Temple's bound for an excited level of an electron and 7 charges in a centred stretched octahedron

Centre 1 (charge 3) is at (0,0,0); centres 2–5 (charge −0.5) are at height z = 0, 3 from the z axis, at azimuths 0°, 90°, 180° and 270°; centre 6 (charge −0.5) is at (0,0,3.75); centre 7 (charge −0.5) is at (0,0,−3.75). They are held fixed. An electron in ℝ³, at distances r₁, …, r₇ from them, has H = −½Δ − 3/r₁ + 0.5/r₂ + … + 0.5/r₇ in atomic units. We enclose the lowest level E that transforms like z under D₄h, about the centroid, from a trial function's mean ⟨H⟩ and variance σ².

Bounds are rounded outwards (lower ones down, upper ones up), and gaps come from the printed numbers. Each basis's ⟨H⟩ and Eckart's numerator are rounded up, and ρ and Eckart's denominator down.

The point group D₄h makes the sites within {2–5} and {6,7} equivalent. The distances, which the sums use unrounded, are
site | to 1 | to 2 | to 3 | to 4 | to 5 | to 6 | to 7 | others' charge/distance, summed
1 | 0 | 3 | 3 | 3 | 3 | 3.75 | 3.75 | −0.933
2 | 3 | 0 | 4.24 | 6 | 4.24 | 4.80 | 4.80 | 0.473
6 | 3.75 | 4.80 | 4.80 | 4.80 | 4.80 | 0 | 7.5 | 0.317

All trial functions below have E's symmetry. If ρ is at most the next level of that symmetry, then ⟨(H−E)(H−ρ)⟩ ≥ 0, so E ≥ ⟨H⟩ − σ²/(ρ − ⟨H⟩) once ⟨H⟩ < ρ. Birman–Schwinger with N Sturmian shells on each of the 7 sites and a bounded tail certifies these floors under the first three such levels:
N | lowest | second | third | time
2 | −1.07 | −0.501 | −0.501 | 7 ms
4 | −0.747 | −0.181 | −0.181 | 30 ms
6 | −0.529 | −0.0924 | −0.0921 | 30 ms
8 | −0.419 | −0.0559 | −0.0558 | 70 ms
12 | −0.314 | −0.0268 | −0.0268 | 0.4 s
15 | −0.2777 | −0.01769 | −0.01764 | 2.1 s
So take ρ = −0.0177.

Now give each site Gaussians with exponents 0.004×2.5ʲ, j = 0–32 for s, 0–16 for p, 0–7 for d and 2–5 for f, and keep their combinations of that symmetry; the interval integrals take 10 s. Temple uses the Ritz vector, and Lehmann's bound is Temple's maximized over the basis, which grows in j or in angular momentum, whichever gives the smaller σ². The split is the percentage of σ² within 0.2 of a site, from 0.2 to 2, and beyond 2 (uncertified).
basis | size | ⟨H⟩ | σ² ≤ | split | Temple | Lehmann | its gap/(−E)
s, j≤4 | 5 | 0.008646 | 0.000106 | 5/25/70 | none | none | –
s, j≤7 | 8 | 0.008606 | 0.000133 | 1/27/72 | none | none | –
s, j≤11 | 12 | 0.008605 | 0.000157 | 3/35/62 | none | none | –
s, j≤16 | 17 | 0.008605 | 0.000173 | 11/33/56 | none | none | –
s, j≤21 | 22 | 0.008605 | 0.000181 | 15/31/54 | none | none | –
s, j≤26 | 27 | 0.008605 | 0.000184 | 17/31/52 | none | none | –
s, j≤32 | 33 | 0.008605 | 0.000186 | 18/30/52 | none | none | –
sp, j≤32 | 84 | −0.21912 | 0.000413 | 6/84/10 | −0.2212 | −0.2208 | 0.77%
spd, j≤32 | 100 | −0.219165 | 0.000209 | 6/82/12 | −0.22021 | −0.21995 | 0.36%
spdf, j≤32 | 116 | −0.219181 | 9.29×10⁻⁵ | 5/69/26 | −0.21965 | −0.21957 | 0.18%
In the last row Temple's bound is 9.29×10⁻⁵/0.201 ≈ 0.00046 under ⟨H⟩, and beats the Sturmian floor −0.2777.

Leaving out some of the 116 functions moves the two unrounded bounds as follows:
left out | ⟨H⟩ rises by | Lehmann falls by
j>11 | 4.3×10⁻⁷ | 0.0030
exponents up to 0.01 | <10⁻⁸ | 9.7×10⁻⁸
p | 0.18 | 6.9
d | 4.7×10⁻⁵ | 0.00083
f | 1.6×10⁻⁵ | 0.00037
those on {1} | 0.13 | 2.7
those on {2–5} | 8.1×10⁻⁵ | 0.0013
those on {6,7} | 0.00017 | 0.0041

The second level's floor from N = 2, −0.501, is under E itself and can't serve as ρ. With ρ = −0.181 from N = 4, Temple's last gap would be 0.0024 in place of 0.00046. Lehmann's method can't use the third floor, −0.0177, as the second Ritz value, 0.005099, isn't clearly under it. By Eckart's inequality, at most (⟨H⟩ − E)/(ρ − E) ≤ 0.00039/0.201 ≤ 0.0020 of the last Ritz vector's squared norm lies outside the true state. Altogether −0.21957 ≤ E ≤ −0.219181.